Four strictly correlated electrons in an exponential cloud

In continuous three-dimensional space, four electrons have a density ρ ∝ exp(−2r). Pairs at distance d repel with w = 1/d. V is the least mean repulsion of any plan, a joint distribution of the 4 positions with density ρ.

Bounds on V are rounded outwards (lower ones down, upper ones up), and percentages come from the printed numbers.

A first bound uses only ∫r²ρ = 4·3 = 12. As Σ_{i<j} d² = 4Σ|r_i|² − |Σr_i|², the mean d² of the 6 pairs is at most (2/3)·12 = 8, and since w is falling and convex in d², V is at least 6 times w at that d²: V ≥ 2.12.

Upper bounds. The mean number N(r) within r is 1, 2, … at r = 0.864, 1.34, 1.96. Cut ρ into 1600 thin shells of equal weight, deal them into 400 equally likely configurations, optimize each one's angles and rotate it at random. Placing electrons at N(r) = t, 1 + t, 2 + t, … for 0 < t < 1 gives V ≤ 2.657613, the zigzag t, 2 − t, 2 + t, 4 − t gives 2.607141, and annealing the deal gives 2.601206 (2 s).

Lower bounds. Suppose w ≥ g = u(r) + u(r′) + Σ_{l≤L} K_l(r, r′) P_l(cos θ) at all radii and mutual angles θ, where each kernel K_l is positive semidefinite. Summed over all pairs and self-pairs, its term is a sum of squared multipole moments, which average at least those of ρ (zero for l > 0). So V ≥ 3∫ρu + ½∬ρρK₀ − ½Σ∫ρK_l(r, r). A semidefinite program finds g in 18 radial splines, and interval arithmetic checks it everywhere, lowering it slightly where needed. Gaps to the best plan are relative to its repulsion:
L | unknowns | V ≥ | gap | time | g at r = r′ = 1.3
0 | 171 | 2.239702 | 14% | 4 s | 0.385
1 | 342 | 2.600934 | 0.010% | 6 s | 0.529 + 0.174 cos θ
2 | 513 | no gain | 0.010% | 7 s | 0.529 + 0.174 cos θ
3 | 684 | no gain | 0.010% | 9 s | 0.529 + 0.174 cos θ
Terms of g under 0.0005 in size are left out.

So 2.600934 ≤ V ≤ 2.601206. What follows is uncertified.

The bound's derivative approximates the Kantorovich potential v = δV/δρ; a trap −v would balance the repulsion. The last three columns are averages over the best plan, for an electron at r and for the count within r:
r | N(r) | ρ | v − v(3.1) | r² × outward force | distance to nearest neighbour | count's variance
0.41 | 0.20 | 0.56 | 1.23 | 0.07 | 1.7 | 0.16
0.67 | 0.61 | 0.33 | 1.09 | 0.26 | 1.5 | 0.24
0.86 | 0.99 | 0.23 | 0.981 | 0.45 | 1.6 | 0.25
1 | 1.29 | 0.17 | 0.895 | 0.62 | 1.7 | 0.24
1.2 | 1.72 | 0.12 | 0.773 | 0.86 | 1.6 | 0.58
1.4 | 2.12 | 0.077 | 0.658 | 1.09 | 1.7 | 0.62
1.7 | 2.64 | 0.042 | 0.500 | 1.43 | 1.8 | 0.39
2 | 3.05 | 0.023 | 0.362 | 1.71 | 2.1 | 0.25
2.4 | 3.43 | 0.010 | 0.207 | 2.01 | 2.4 | 0.25
3.1 | 3.79 | 0.0026 | 0 | 2.39 | 3.1 | 0.17

How closely the rounded series for g follow w at r = r′ = 1.3:
θ | w | L = 1 | L = 2
15° | 2.947 | 0.697 | 0.697
30° | 1.486 | 0.680 | 0.680
45° | 1.005 | 0.652 | 0.652
60° | 0.769 | 0.616 | 0.616
75° | 0.632 | 0.574 | 0.574
90° | 0.544 | 0.529 | 0.529
105° | 0.485 | 0.484 | 0.484
120° | 0.444 | 0.442 | 0.442
150° | 0.398 | 0.378 | 0.378
180° | 0.385 | 0.355 | 0.355

Each program's dual is a relaxed pair distribution. In any plan 4 + 2⟨Σ_{i<j} P_l(cos θ)⟩ is a mean square, but these distributions need to keep it nonnegative only for l ≤ L:
l | L = 1 | L = 2 | plan
1 | 0.2 | 0.2 | 0.2
2 | 0.7 | 0.7 | 0.7
3 | 7 | 7 | 7
4 | 4 | 4 | 4
5 | 1.8 | 1.8 | 2.4
6 | 5 | 5 | 5

Some of the plan's configurations, as radii and angles from the outermost, with their repulsion before rounding:
1.9 at 0°, 1.7 at 116°, 1.7 at 115°, 0.31 at 93°: repulsion 2.63
2.4 at 0°, 1.4 at 114°, 1.4 at 112°, 0.49 at 80°: repulsion 2.64
2.8 at 0°, 1.3 at 110°, 1.2 at 109°, 0.61 at 78°: repulsion 2.61
2.3 at 0°, 2.0 at 126°, 0.83 at 97°, 0.72 at 94°: repulsion 2.63
2.2 at 0°, 2.0 at 126°, 0.82 at 98°, 0.73 at 95°: repulsion 2.63